Certified bond orders and charges of a C₁₂H₁₂ hydrocarbon with one pentagon in the Hubbard model

The molecule is C₁₂H₁₂, with the SMILES C=CC=CC(C=C)=C1C=CC=C1. Its 12 carbons, numbered in that order, have one π orbital each, and the 12 bonds are 1–2–…–7, 8–9–10–11–12, 5–8 and 8–12. The Hamiltonian is H = −Σ tᵢⱼhᵢⱼ + U Σ nᵢ↑nᵢ↓, where hᵢⱼ = Σσ (c†ᵢσ cⱼσ + h.c.) hops along a bond. The hopping tᵢⱼ is 0.9 on 2–3, 4–5, 5–6, 8–9, 8–12 and 10–11, and 1.1 on the other bonds, with U = 1.5.

Consider the lowest state of this finite lattice model with 12 π electrons and total spin S = Sᶻ = 0, or the equal mixture if there are several. We bound its expectation values of 12 local operators X, such as h₆₇, n₉, n₇↑n₇↓ and S₆·S₇. A bond's order is ⟨hᵢⱼ⟩/2.

Bounds are rounded outwards (lower ones down, upper ones up). Ratios and percentages come from the printed numbers.

The Hückel levels are −2.227, −1.762, −1.459, −0.916, −0.738, −0.633, 0.206, 0.856, 1.290, 1.618, 1.638 and 2.127, so 12 free electrons close a shell below a gap of 0.839. Atom by atom, the frontier orbitals are (0.41, 0.23, −0.33, −0.38, 0.14, −0.10, −0.17, 0.47, 0.08, −0.34, −0.34, 0.08) at −0.633 and (0.34, −0.06, −0.40, 0.13, 0.46, 0.07, −0.39, −0.25, −0.26, 0.25, 0.25, −0.26) at 0.206. A Lanczos vector of spin 0 over 853,776 determinants shows that the lowest singlet has ⟨H⟩ ≤ −11.4782, against −10.9471 for the best determinant found, a correlation energy of 0.5311. So that singlet's ⟨X⟩ lies between the least and greatest values over all moments that obey its ceiling on ⟨H⟩, make ⟨A†B⟩ a positive semidefinite matrix, and have ⟨A†Z⟩ = 0 for Z = Σnᵢ − 12 and the total Sᶻ and S⁺. They are also invariant under spin rotations and the symmetry (9↔12, 10↔11). A and B run over 1, cᵢσ, nᵢ, nᵢ↑nᵢ↓, cᵢ↑cᵢ↓ and the spins Sᵢ and the families below, together with adjoints, spin-rotated images and i ↔ j.

level | added | moments | ⟨H⟩ ≥ | room under the ceiling | room/correlation energy | seconds for all X
1 | nᵢ↓cᵢ↑ on the 12 atoms | 496 | −11.7799 | 0.3017 | 57% | 5.9
2 | Sᶻᵢcⱼ↑ + S⁻ᵢcⱼ↓ on the 12 bonds | 986 | −11.5972 | 0.1190 | 22% | 22
3 | Sᶻᵢcₖ↑ + S⁻ᵢcₖ↓ on the 14 pairs i, k two bonds apart | 1865 | −11.5324 | 0.0542 | 10% | 120
4 | stationarity conditions, ⟨[H, A†B]⟩ = 0, true of any eigenstate, for A and B of the form cᵢ↑ or nᵢ↓cᵢ↑ | 1997 | −11.5319 | 0.0537 | 10% | 180

Each end of each interval on ⟨X⟩ has its own verified certificate.

X | free electrons | level 1 | level 2 | level 3 | level 4 | symmetry-averaged trial state
h₁₂ | 1.809 | [1.02, 1.99] | [1.36, 1.93] | [1.504, 1.882] | [1.586, 1.835] | 1.745
h₂₃ | 0.829 | [0.12, 1.48] | [0.36, 1.24] | [0.495, 1.082] | [0.651, 0.921] | 0.771
h₃₄ | 1.643 | [0.82, 1.92] | [1.19, 1.83] | [1.365, 1.774] | [1.440, 1.702] | 1.618
h₅₆ | 0.794 | [0.09, 1.42] | [0.33, 1.18] | [0.462, 1.034] | [0.623, 0.873] | 0.739
h₆₇ | 1.816 | [1.05, 1.99] | [1.38, 1.94] | [1.525, 1.891] | [1.610, 1.845] | 1.754
h₆₇ − h₅₆ | 1.022 | [−0.25, 1.84] | [0.28, 1.57] | [0.537, 1.397] | [0.752, 1.177] | 1.015
n₅ | 0.834 | [0.54, 1.34] | [0.66, 1.17] | [0.741, 1.077] | [0.853, 0.964] | 0.901
n₉ | 1.082 | [0.76, 1.32] | [0.89, 1.23] | [0.950, 1.170] | [1.021, 1.089] | 1.060
n₇↑n₇↓ | 0.203 | [0.00, 0.45] | [0.03, 0.32] | [0.068, 0.259] | [0.118, 0.211] | 0.154
n₉↑n₉↓ | 0.293 | [0.03, 0.39] | [0.11, 0.33] | [0.149, 0.295] | [0.172, 0.263] | 0.223
S₅·S₆ | −0.059 | [−0.61, 0.61] | [−0.26, 0.05] | [−0.172, 0.007] | [−0.160, 0.000] | −0.069
S₆·S₇ | −0.309 | [−0.66, 0.66] | [−0.55, −0.26] | [−0.506, −0.317] | [−0.452, −0.333] | −0.418

Level 2 proves that bond 6–7 has a higher order than 5–6. Level 3 proves that the interaction lowers ⟨S₆·S₇⟩. Level 4 proves that atom 9 has a negative π charge and that atom 5 has a positive π charge. No level proves that the interaction lowers ⟨n₇↑n₇↓⟩, as in the trial state. Subtracting level 4's intervals of h₆₇ and h₅₆ would give [0.737, 1.222], 1.14 times as wide as bounding the difference itself. Stationarity narrows the intervals by 11% for S₅·S₆ up to 69% for n₉.

A worse trial state raises the ceiling. At level 3 the interval for h₅₆ then grows like this:

ceiling raised by | room | interval | width/√room
0 | 0.0542 | [0.462, 1.034] | 2.5
0.05 | 0.1042 | [0.346, 1.136] | 2.4
0.2 | 0.2542 | [0.110, 1.330] | 2.4
0.8 | 0.8542 | [−0.440, 1.705] | 2.3

From the first row to the third, the width goes as the room to the power 0.49, near the ½ expected if the least energy at fixed ⟨X⟩ is quadratic in ⟨X⟩.